Rydberg blockade on an 11-site patch of the honeycomb lattice, at detuning Δ = 0

11 atoms sit on a triangular grid of spacing 1 (dots are empty):
   .   1   .   .
 2   .   3   4
   5   6   .   7
 8   .   9  10
   .  11   .   .
A radius of 1.3 blockades 11 pairs: 1–3, 2–5, 3–4, 3–6, 4–7, 5–6, 5–8, 6–9, 7–10, 9–10, 9–11. No such pair may be doubly excited. In units of half the Rabi frequency, H = −Σ σˣᵢ − Δk on the allowed configurations, where k counts excited atoms and Δ = 0. Bound the lowest energy E₀.

Bounds, including those on Hψ/ψ, ⟨k⟩ and the cliques' levels, are rounded outwards (lower ones down, upper ones up). Widths come from the printed bounds.

Keeping the blockade only inside the cliques {1,3}, {2,5}, {4,7}, {6}, {8}, {9,11}, {10} enlarges the space, which can only lower the energy. Each clique is then a superatom whose drive grows as √size, with lowest level −√2 > −1.415 and −√1 = −1, so E₀ ≥ −4×1.415 − 3×1 = −8.66.

Off-diagonal elements are ≤ 0, so E₀ ≥ min Hψ/ψ for any ψ > 0 (Barta). The N(k) configurations with k excitations leave at most F(k) atoms free to be excited. Take ψ = 0.79ᵏ. Then Hψ/ψ (last column) is lowest for an excited set that leaves the most free:
k | N | such a set | its free atoms | F | −k/0.79 − 0.79F ≥
0 | 1 | {} | {1…11} | 11 | −8.69
1 | 11 | {1} | {2,4…11} | 9 | −8.38
2 | 44 | {2,8} | {1,3,4,6,7,9,10,11} | 8 | −8.86
3 | 81 | {1,2,8} | {4,6,7,9,10,11} | 6 | −8.54
4 | 72 | {1,2,4,8} | {6,9,10,11} | 4 | −8.23
5 | 32 | {1,2,6,8,11} | {4,7,10} | 3 | −8.7
6 | 8 | {1,2,4,6,8,10} | {11} | 1 | −8.39
7 | 1 | {1,2,4,6,8,10,11} | {} | 0 | −8.87
So this ψ gives E₀ ≥ −8.87. From above, ψ = 0.75ᵏ weights the rows by N×0.5625ᵏ ≈ 1, 6.19, 13.9, 14.4, 7.21, 1.80, 0.253, 0.0178. The unrounded weights give ⟨k⟩ ≥ 2.606, so E₀ ≤ −(2/0.75)⟨k⟩ ≤ −6.94.

Now let ψ be any function of k. Barta gives E₀ ≥ −8.53 if every ratio r(k) = ψ(k+1)/ψ(k) has F(k)r(k) ≤ 8.53 − k/r(k−1). Rounding each down:
  r(0) = 8.53/11 → 0.775
  r(1) = (8.53 − 1/0.775)/9 → 0.804
  r(2) = (8.53 − 2/0.804)/8 → 0.755
  r(3) = (8.53 − 3/0.755)/6 → 0.759
  r(4) = (8.53 − 4/0.759)/4 → 0.814
  r(5) = (8.53 − 5/0.814)/3 → 0.795
  r(6) = (8.53 − 6/0.795)/1 → 0.982
and finally 8.53 − 7/0.982 ≈ 1.4 ≥ 0. This is a tridiagonal eigenproblem with squared off-diagonals (k+1)F(k) = 11, 18, 24, 24, 20, 18, 7. Rayleigh's upper bound replaces F(k) by its mean (k+1)N(k+1)/N(k), giving 11, 2²×44/11 ≈ 16.0, 3²×81/44 ≈ 16.6, 4²×72/81 ≈ 14.2, 5²×32/72 ≈ 11.1, 6²×8/32 ≈ 9.00, 7²×1/8 ≈ 6.13.

Or each excited atom brings its own factor:
atoms | neighbours | factor | true occupation ≈
1, 11 | 1: {3} | 0.86 | 0.45
2, 8 | 2: {5} | 0.89 | 0.46
4, 10 | 4: {3,7} | 0.86 | 0.35
7 | 7: {4,10} | 0.51 | 0.09
3, 9 | 3: {1,4,6} | 0.51 | 0.03
5 | 5: {2,6,8} | 0.45 | 0.02
6 | 6: {3,5,9} | 0.86 | 0.38
Of the 250 configurations, none is worse than the first of these three:
  {2,3,7,8,9} excited, none free: −2/0.89 − 3/0.51 ≥ −8.130
  {3,7,9} excited, {2,5,8} free: −3/0.51 − 2×0.89 − 0.45 ≥ −8.113
  {3,5,7,9} excited, none free: −3/0.51 − 1/0.45 ≥ −8.105
So E₀ ≥ −8.130, against −8.87 with one factor.

Barta's and Rayleigh's bounds, each optimized separately, with parameters counted after symmetry and widths relative to the 7.3231 that driving provably gains:
  ψ(k), from the two tridiagonal eigenvalues (7 parameters): [−8.5205, −6.9824], 21%
  a factor per excited atom (7 parameters): [−8.0671, −7.3098], 10%
  × a function of k (13 parameters): [−7.7936, −7.3135], 6.6%
  × a factor per free atom (18 parameters): [−7.3924, −7.3223], 0.96%
  × pair factors at distance 2 in the blockade graph (25 parameters): [−7.3604, −7.3225], 0.52%
  eigenvector (all 250 configurations): [−7.3232, −7.3231]

Eigenvectors also give E₀ ≥ −6.6146 at Δ = −0.25 and −8.1538 at 0.25. By concavity in Δ, the ground state's ⟨k⟩ lies between 4(7.3231 − 6.6146) = 2.834 and 4(8.1538 − 7.3231) = 3.3228.